The three lowest P° levels of three bosons on a centre of charge 10, by Lehmann's method

Three identical spinless bosons of unit mass and charge −1 move around a fixed charge Z = 10. In the continuum and in atomic units, H = Σᵢ(pᵢ²/2 − 10/rᵢ) + Σᵢ<ⱼ 1/rᵢⱼ. The sector P° has L = 1 and odd parity, with multiplets at E₁ ≤ E₂ ≤ …. Enclose E₁, E₂ and E₃.

Bounds and ranges are rounded outwards (lower ends down, upper ends up), with c and η rounded up. Gaps and the last table's ranges come from the printed numbers.

For a large nuclear charge Z, first-order perturbation theory gives:
order as Z → ∞ | configuration | energy | at Z = 10
1 | 1s²2p | −(9/8)Z² + 1.1447Z | −101.05
2 | 1s²3p | −(19/18)Z² + 0.8517Z | −97.04
3 | 1s²4p | −(33/32)Z² + 0.7517Z | −95.61
4 | 1s²5p | −(51/50)Z² + 0.7058Z | −94.94

Lehmann's method needs a proved count of the P° levels below some ρ. Bazley's inequality 1/r₁₂ ≥ P(P r₁₂ P)⁻¹P gives solvable Hamiltonians below H, where P projects on pairs from a set of hydrogenic and compact Slater-type orbitals. All omitted orbitals of each l are lowered to the first of them (marked ≥) and feel no repulsion, so the lowest state that uses one is infinitely degenerate, and caps every bound.
orbitals | states | cap (core + omitted orbitals) | E₁ ≥ | E₂ ≥ | E₃ ≥ | E₄ ≥
no repulsion | – | – | −112.5 | −105.556 | −103.125 | −102
1s, 2p–5p | 44 | S + ≥6p at −96.787 | −103.803 | −99.142 | −97.504 | −96.787
1s, 2p–5p + 2 compact | 90 | S + ≥6p at −95.761 | −102.672 | −98.089 | −96.472 | −95.761
1s, 2p–6p + 5 compact | 273 | S + ≥7p at −95.140 | −102.251 | −97.774 | −96.191 | −95.450
1s, 2p–6p + 25 compact | 3578 | S + ≥7p at −95.003 | −101.904 | −97.537 | −95.998 | −95.284
1s, 2p–9p + 25 compact | 4994 | S + ≥10p at −94.482 | −101.903 | −97.532 | −95.990 | −95.273

From above, 500 Gaussians exp(−Σ aᵢⱼ rᵢ·rⱼ) times one component of a vector u, with u linear in the rᵢ, projected on P°, give E₁ ≤ −101.800057, E₂ ≤ −97.434138 and E₃ ≤ −95.89542. E₁ and E₂ are at least 4.2 apart; E₂ and E₃ are at least 1.4 apart; E₃ and E₄ are at least 0.62 apart. So exactly three levels lie below ρ = −95.273.

If (H − x)(H − ρ)/(H + c) is negative on a j-dimensional trial space, with H + c > 0, at least j levels lie between x and ρ. For normalized Ritz vectors ψᵢ with values Uᵢ, the inverse is needed only on Rᵢ = (H − Uᵢ)ψᵢ, and only from above (Goerisch). Split H into kinetic and potential energy, T + V. In this sector H ≥ −101.903, so a dilation gives 0.8T + V ≥ −101.903/0.8. Hence H + c ≥ 0.2(T + 40) for c = 135.4 ≥ 0.2 × 40 + 101.903/0.8. Heat kernels then give a matrix η ≥ ⟨Rᵢ,(T + 40)⁻¹Rⱼ⟩. As (ρ + c)/0.2 ≤ 201, level i loses about 201ηᵢᵢ/(ρ − Uᵢ) while that is well below the spacings. Otherwise a higher vector's loss can drag down the levels beneath it. The proved bounds solve the whole 3×3 problem, in ball arithmetic.
20 Gaussians (0.8 s):
  U₁ = −101.660, ‖R₁‖² = 1720, η₁₁ = 0.126, proved E₁ ≥ −116.5
  U₂ = −97.316, ‖R₂‖² = 1710, η₂₂ = 0.116, proved E₂ ≥ −106.23
  U₃ = −95.788, ‖R₃‖² = 1700, η₃₃ = 0.111, proved E₃ ≥ −104.96
60 Gaussians (2.4 s):
  U₁ = −101.794, ‖R₁‖² = 532, loss ≈ 201 × 0.00512/6.52 = 0.16, proved E₁ ≥ −101.955
  U₂ = −97.427, ‖R₂‖² = 509, loss ≈ 201 × 0.00467/2.15 = 0.44, proved E₂ ≥ −97.909
  U₃ = −95.888, ‖R₃‖² = 539, loss ≈ 201 × 0.00512/0.615 = 1.7, proved E₃ ≥ −97.44
200 Gaussians (16 s):
  U₁ = −101.79997, ‖R₁‖² = 101, loss ≈ 201 × 9.42×10⁻⁵/6.53 = 0.0029, proved E₁ ≥ −101.80288
  U₂ = −97.43406, ‖R₂‖² = 106, loss ≈ 201 × 9.00×10⁻⁵/2.16 = 0.0084, proved E₂ ≥ −97.44243
  U₃ = −95.8953, ‖R₃‖² = 104, loss ≈ 201 × 1.17×10⁻⁴/0.622 = 0.038, proved E₃ ≥ −95.9330
500 Gaussians (100 s):
  U₁ = −101.800057, ‖R₁‖² = 18.9, loss ≈ 201 × 7.43×10⁻⁶/6.53 = 2.3×10⁻⁴, proved E₁ ≥ −101.800286
  U₂ = −97.434138, ‖R₂‖² = 19.9, loss ≈ 201 × 8.28×10⁻⁶/2.16 = 7.7×10⁻⁴, proved E₂ ≥ −97.434907
  U₃ = −95.89542, ‖R₃‖² = 20.2, loss ≈ 201 × 1.10×10⁻⁵/0.622 = 0.0036, proved E₃ ≥ −95.89896

Lower bounds with 500 Gaussians, and gaps relative to binding energies of about 7.89, 3.53 and 1.99:
method | E₁ | E₂ | E₃
comparison Hamiltonian | −101.903 (1.3%) | −97.532 (2.8%) | −95.990 (4.8%)
Lehmann without the weight 1/(H + c) | −128.5 (338%) | −106.65 (261%) | −104.69 (442%)
one vector, ρ = the next comparison level | −101.800386 (0.0042%) | −97.43527 (0.032%) | −95.89896 (0.18%)
one vector, ρ = the bound just proved for the level above | −101.800380 (0.0041%) | −97.43521 (0.030%) | −95.89896 (0.18%)
all three vectors together | −101.800286 (0.0029%) | −97.434907 (0.022%) | −95.89896 (0.18%)
For E₁, moving ρ from −97.532 to −95.273 by including the higher vectors narrows the gap by a factor of 1.4.

The P° continuum starts at the lowest S level of two bosons, which a separate calculation puts in [−93.90682, −93.90680]. The best enclosures follow, with each binding energy also written as 32/ν². The last two columns are the trial states', and uncertified.
i | Eᵢ | Eᵢ − E₁ | binding | ν | ⟨Σrᵢ⟩ | repulsion
1 | [−101.800286, −101.800057] | 0 | [7.89323, 7.89349] | [2.013448, 2.013482] | 0.946 | 9.966
2 | [−97.434907, −97.434138] | [4.36515, 4.36615] | [3.52731, 3.52811] | [3.01164, 3.01199] | 1.89 | 7.727
3 | [−95.89896, −95.89542] | [5.9010, 5.9049] | [1.9886, 1.9922] | [4.0078, 4.0115] | 3.20 | 6.942